Quantum bond vibrations in a C₁₈H₁₂⁻ skeleton with three six-membered rings and one seven-membered ring

In a Su–Schrieffer–Heeger model without Coulomb terms, 19 π electrons in all, each of spin ½, move on 18 carbon atoms, bonded along 1–2–3–4–5–6–1, 2–14–13–12–11–10–3, 4–7–8–9–10, 8–18–17–16–15–9. The one-electron matrix h has −t on each of the 21 bonds, and each t is the coordinate of its own untruncated oscillator, with the potential (t − 1)²/κ and the quantum ω. In units of an unstrained bond's hopping, κ = 0.4 and ω = 0.05. Enclose the ground energy E, counted from the free oscillators' zero-point energy.

Bounds are rounded outwards (lower ones down, upper ones up), and both terms of a bond's energy are rounded so as to lower it. The tables' gaps come from the printed numbers.

At t = 1, det(x + h) = (x − 1)(x + 1)(x¹⁶ − 20x¹⁴ + 160x¹² − 662x¹⁰ − 2x⁹ + 1524x⁸ + 20x⁷ − 1943x⁶ − 70x⁵ + 1269x⁴ + 100x³ − 341x² − 48x + 16). The occupied Hückel levels are −2.513, −2.079, −1.791, −1.544, −1.322, −1.157, −1.000, −0.843, −0.166, 0.410, the last singly, which give −24.420. A Lewis structure that doubles 1–6, 2–3, 4–5, 7–8, 9–10, 11–12, 13–14, 15–16, at t = 1.4, gives E ≤ −8·2.4 = −19.2.

At any geometry the electrons' energy is at least −tr|X| + μ, with X = h − μ, and tr|X| ≤ tr(A + XA⁻¹X)/2 for every matrix A > 0. That is quadratic in the t's, so H lies above a set of softened harmonic oscillators. For μ = 0 and a diagonal A, each atom adds −A/2. A bond gains −ct², with c the mean of 1/A on its two atoms, and its ground energy is −c/(1 − κc) + (ω/2)(√(1 − κc) − 1).
A = 1.9, as in McClelland's bound, gives E ≥ −18·0.95 − 21(0.6667 + 0.0028) = −31.1595. Better, take A = 1.8 on the twelve atoms with two bonds and 2.2 on the six atoms with three bonds:
eight bonds of type 2–2: c = 5/9, 1 − κc = 7/9, energy −0.7143 − 0.003
eight bonds of type 2–3: c = 50/99, 1 − κc = 79/99, energy −0.633 − 0.0027
five bonds of type 3–3: c = 5/11, 1 − κc = 9/11, energy −0.5556 − 0.0024
So E ≥ −(12·1.8 + 6·2.2)/2 − 8·0.7173 − 8·0.6357 − 5·0.558 = −31.014.

From above, relaxing the bonds to t = 1 + κp, with p the bond order, moves the levels to −3.06, −2.57, −2.22, −1.91, −1.64, −1.43, −1.23, −1.07, −0.22, 0.50, at an elastic cost of 2.895. From the unrounded levels, that determinant gives E ≤ −27.309, and mixing in states with one phonon and one electron–hole pair gives E ≤ −27.337 (20 ms). The tables give upper minus lower bound relative to the upper bound's gain over Hückel, here 2.917. The choice A = |X|, with μ at the Fermi level, makes the inequality exact at one geometry, but here μ lies on the half-filled level, so |X| is singular. The first two rows are worked above, and the last bound is a separate certificate with a full matrix A.
A | E ≥ | gap
a number | −31.1595 | 131%
by number of bonds | −31.014 | 126%
optimized (30 ms) | −27.534 | 6.8%

The optimized A leaves frequencies of 0.27 to 0.89 times ω. Against the determinant it loses 0.225, 36% of that in the potential's minimum and 64% in zero-point energy, while the phonon admixture gains 0.028. Uncertified:
bonds | relaxed t | mean t in the lower bound
1–2 | 1.26 | 1.25
1–6 | 1.24 | 1.25
2–3 | 1.21 | 1.20
2–14, 3–10 | 1.17 | 1.18
3–4 | 1.22 | 1.21
4–5 | 1.21 | 1.21
4–7 | 1.22 | 1.23
5–6 | 1.29 | 1.29
7–8, 9–15 | 1.23 | 1.23
8–9 | 1.20 | 1.20
8–18 | 1.22 | 1.22
9–10 | 1.19 | 1.20
10–11, 12–13 | 1.24 | 1.23
11–12 | 1.25 | 1.25
13–14, 15–16, 17–18 | 1.28 | 1.28
16–17 | 1.24 | 1.24

one change | range of relaxed t | E ≥, optimized A | E ≤ | gap
ω = 0.03 | as above | −27.475 | −27.326 | 5.1%
ω = 0.3 | as above | −28.105 | −27.445 | 22%
ω = 0.5 | as above | −28.485 | −27.513 | 31%
ω = 1 | as above | −29.335 | −27.645 | 52%
κ = 0.1 | 1.04 to 1.07 | −25.225 | −25.149 | 10%
κ = 0.2 | 1.09 to 1.14 | −25.998 | −25.878 | 8.2%
κ = 0.3 | 1.13 to 1.22 | −26.767 | −26.607 | 7.3%
κ = 1.2 | 1.37 to 2.00 | −33.729 | −33.193 | 6.1%
κ = 1.5 | 1.41 to 2.32 | −36.087 | −35.409 | 6.2%